Lowest energy at 3/2 flux quanta per cell in a rectangular lattice with plane group pg

A spinless charge in the infinite plane has H = (−i∇ − A)² + V, with

V = −0.3 C₁ − 0.2 C₂ − 0.2 C₃
C₁ = cos x
C₂ = sin x cos y
C₃ = sin 2x sin y

The coordinates are the phases bᵢ·r of the cell's reciprocal basis, so ∇² = ∂x² + 1.5∂y², with energies in units of ħ²b₁²/2m. Reciprocal vectors G = (h, j) have integer entries, and |G|² = h² + 1.5j². Lengths are in units of 1/b₁. The field B = curl A is uniform, and B times the cell's area is 2π × 3/2. Bound the bottom E₀ of the spectrum.

Bounds are rounded outwards (lower ones down, upper ones up) unless marked ≈, and the factors exp(−X/2) and √(1 − exp(−X)) below are rounded up. Percentages come from the printed numbers.

The cell's area is 4π²/√1.5, so B ≈ 0.2923863, and without V the Landau levels are (2n + 1)B. Term by term V ≥ −(0.3×1 + 0.2×1 + 0.2×1) = −0.7, and subdividing the cell proves V ≥ v = −0.467. Hence E₀ ≥ B + v ≥ −0.175. By the diamagnetic inequality, E₀ is also at least its value with no field, which plane waves put above −0.050. To mix the two, let K = (−i∇ − A)² ≥ B and write H = 0.7K + (0.3K + V). The bracket is at least the bottom of −0.3∇² + V, which plane waves put above −0.130. So E₀ ≥ 0.7B − 0.130 ≥ 0.074, better than either.

Let P project on the lowest Landau level. It turns a wave exp(iG·r) into exp(−X/2) times a unitary, with X = |G|²/2B. These are the waves of V and V²:

wave | G² | sum of coefficients' sizes ≤ | X | exp(−X/2) ≤
C₁ | 1 | 1 | 1.71 | 0.426
C₂ | 2.5 | 1 | 4.28 | 0.118
C₃ | 5.5 | 1 | 9.41 | 0.010
C₄ = sin x sin y | 2.5 | 1 | 4.28 | 0.118
C₅ = cos 2x | 4 | 1 | 6.84 | 0.033
C₆ = sin 2x cos y | 5.5 | 1 | 9.41 | 0.010
C₈ = cos x sin 2y | 7 | 1 | 12.0 | 0.003
C₉ = cos 2x cos 2y | 10 | 1 | 17.1 | 0.001
C₁₀ = sin 3x sin y | 10.5 | 1 | 18.0 | 0.001
C₁₁ = cos 3x sin 2y | 15 | 1 | 25.7 | 0.001
C₁₂ = cos 4x | 16 | 1 | 27.4 | 0.001
C₁₃ = cos 4x cos 2y | 22 | 1 | 37.6 | 0.001

So ‖PVP‖ ≤ 0.3×0.426 + 0.2×0.118 + 0.2×0.01 = 0.1534. Each wave leaks out of the level with amplitude √(1 − exp(−X)), so the squared coupling to higher levels is at most (0.3×0.906 + 0.2×0.994 + 0.2×1)² ≤ 0.4498. It's also at most ‖PV²P‖, and
V² = 0.065 + 0.06 C₄ + 0.035 C₅ + 0.06 C₆ + 0.02 C₈ − 0.01 C₉ + 0.06 C₁₀ − 0.02 C₁₁ − 0.01 C₁₂ + 0.01 C₁₃
makes that at most 0.065 + 0.06×0.118 + 0.035×0.033 + 0.06×0.01 + 0.02×0.003 + 0.01×0.001 + 0.06×0.001 + 0.02×0.001 + 0.01×0.001 + 0.01×0.001 ≤ 0.0741. The two blocks of H are at least B − 0.1534 ≥ 0.1389 and 3B + v ≥ 0.4101. The 2×2 matrix with that diagonal and squared coupling 0.0741 gives E₀ ≥ −0.030, which is no improvement. From above, the level's Gaussian state damps each wave by exp(−X). Centred at (0, 0)π, where C₁ ≈ 1.00, C₂ ≈ 0 and C₃ ≈ 0, it gives E₀ ≤ 0.239.

The unitaries for (1, 0) and (0, 1) commute up to exp(±2πi × 2/3), so they reduce to 3×3 clock and shift matrices, times phases exp(iθ₁) and exp(iθ₂). Now let P keep N levels. At each θ, Ritz's method gives an upper bound. Any E < (2N + 1)B + v is a lower one if no eigenvalue falls below it on subtracting [PV²P − (PVP)²]/[(2N + 1)B + v − E] (Schur). The best state's energy is stationary in θ, so a grid of half-spacing δ misses it by at most ½Σ|V(G)|(|h| + |j|)²δ² ≈ 1.45δ², an allowance that the lower bounds include.

N | (2N + 1)B + v | E₀ ≥ | E₀ ≤ | width/(B − E₀) | allowance for θ | time
1 | 0.41 | 0.031 | 0.164 | 86% | 0.00055 | 1.0 s
2 | 0.99 | 0.107 | 0.163 | 36% | 0.00055 | 0.7 s
4 | 2.16 | 0.132 | 0.146 | 9.1% | 6.1×10⁻⁵ | 2.6 s
8 | 4.50 | 0.1375 | 0.1397 | 1.4% | 6.1×10⁻⁵ | 3.3 s
20 | 11.52 | 0.138116 | 0.138186 | 0.045% | 6.1×10⁻⁵ | 9.9 s

So 0.138116 ≤ E₀ ≤ 0.138186, and the lattice lowers the energy by between 0.154200 and 0.154271. The lowest level's upper bound alone finds 83% of the proved 0.154200. At other fields:

flux quanta | B | E₀ | B − E₀
0 | 0 | [−0.050, −0.049] | [0.049, 0.050]
1 | 0.1949 | [0.068, 0.074] | [0.120, 0.127]
3/2 | 0.2923863 | [0.138116, 0.138186] | [0.154200, 0.154271]
4 | 0.7797 | [0.542, 0.544] | [0.235, 0.238]